A strict-correlation bound on the ground state of six electrons hopping on 7 sites of a face-centred cubic lattice

A finite lattice model has six spin-½ electrons, at most two per site. With coordinates in units of 1/√2, the sites are A (0,3,0), B (0,0,1), C (0,2,1), D (1,3,1), E (0,1,2), F (1,2,2), G (0,3,2). The Coulomb pair energy 100/r is rounded to w = 100, 71, 58, 50, 45 at squared distances r² = 1, 2, 3, 4, 5. A pair on one site has w = 200. An attraction −w to D (−200 on the site itself) gives the rounded site energies v = A −100, B −45, C −100, D −200, E −58, F −100, G −100. With n_i counting the particles on site i, the Hamiltonian is Ĥ = T + Σ v_i n_i + W, where W is the total repulsion and T hops with amplitude −t = −50 along the bonds AC, AD, BE, CD, CE, CF, CG, DF, DG, EF, FG. E₀ is its lowest eigenvalue.

Bounds are rounded outwards (lower ones down, upper ones up). Gaps come from the printed numbers.

The pair energies are
    A   B   C   D   E   F   G
A 200  45 100 100  50  58  71
B     200  71  45 100  58  45
C         200 100 100 100 100
D             200  58 100 100
E                 200 100  71
F                     200 100
G                         200

Upper bounds. Without hopping, the best configuration (list of occupied sites) is ABDDEG, with repulsion 1188 and site energy −703, so E₀ ≤ 485. A trial vector from diagonalizing 1225 states of least |S_z| gives E₀ ≤ 141.42, with ⟨n⟩ = A 1.16, B 1.16, C 0.32, D 1.05, E 0.78, F 0.69, G 0.84. Gaps are relative to the 343.58 that hopping gains.

Lower bounds. For any potential u, Ĥ = (T + Σ (v_i + u_i) n_i) + (W − Σ u_i n_i). The first part describes free fermions, and is at least the sum of its lowest filled levels, which are rounded down here. The second is classical, and is at least its minimum over the 357 configurations.
1. Take u = 0. The filled levels sum to −2·309.37 − 2·148.37 − 2·110.76 = −1137.00. The classical minimum is 1101, at ABDEFG. So E₀ ≥ −36.00 (gap 52%).
2. Take u = −v, which leaves bare hopping. The filled levels sum to −2·180.74 − 2·55.00 − 2·16.55 = −504.58. The classical minimum is 1188 − 703 = 485, at ABDDEG. So E₀ ≥ −19.58 (gap 47%).
3. Take the mean field of the trial occupations, Σ_{j≠i} w_ij ⟨n_j⟩ + 100⟨n_i⟩, rounded and shifted: u = (50, 0, 172, 109, 80, 109, 86). The filled levels sum to −2·199.96 − 2·79.52 − 2·50.50 = −659.96. The classical minimum is 1156 − 497 = 659, at ABCDEG. So E₀ ≥ −0.96 (gap 41%).
4. Maximize over u, which is Kohn–Sham theory with the strictly correlated functional, and round: u = (91, 0, 123, 138, 31, 68, 48). The filled levels sum to −2·209.85 − 2·92.59 − 2·43.32 = −691.52. The classical minimum is 1156 − 431 = 725, at ABCDEG (tied with ABCDFG and ABDEFG). So E₀ ≥ 33.48 (gap 31%).

Before u is rounded, mixtures of the free ground states and of the classical minima share one density, A 1.00, B 1.00, C 0.37, D 1.00, E 0.92, F 0.71, G 1.00 (uncertified). The determinant of the filled levels is itself a trial state, with energy at most 181.9. The gap of 107.94 has two sources: the trial vector lies 27.97 above step 4's sum of levels and 79.97 above its classical minimum. Eight of the vector's likeliest configurations are
configuration | repulsion W | Σu | W − Σu above its minimum | probability
ABDEFG | 1101 | 376 | 0 | 0.127
ABDDEG | 1188 | 446 | 17 | 0.051
ABBDFG | 1115 | 345 | 45 | 0.050
ABCDEG | 1156 | 431 | 0 | 0.045
ABDEGG | 1172 | 356 | 91 | 0.040
AABEFG | 1122 | 329 | 68 | 0.037
ABDDEF | 1217 | 466 | 26 | 0.037
AABDEG | 1151 | 399 | 27 | 0.028

Changing the hopping, with u optimized anew and each gap relative to that hopping's gain:
t | E₀ ≥, with u = 0 | E₀ ≥, best u | E₀ ≤ | gap
2 | 290.8 | 476.71 | 483.60 | 492%
5 | 274.8 | 455.04 | 476.85 | 268%
20 | 185.9 | 321.43 | 394.23 | 80%
50 | −36.0 | 33.48 | 141.42 | 31%
200 | −1501.2 | −1444.55 | −1327.14 | 6.5%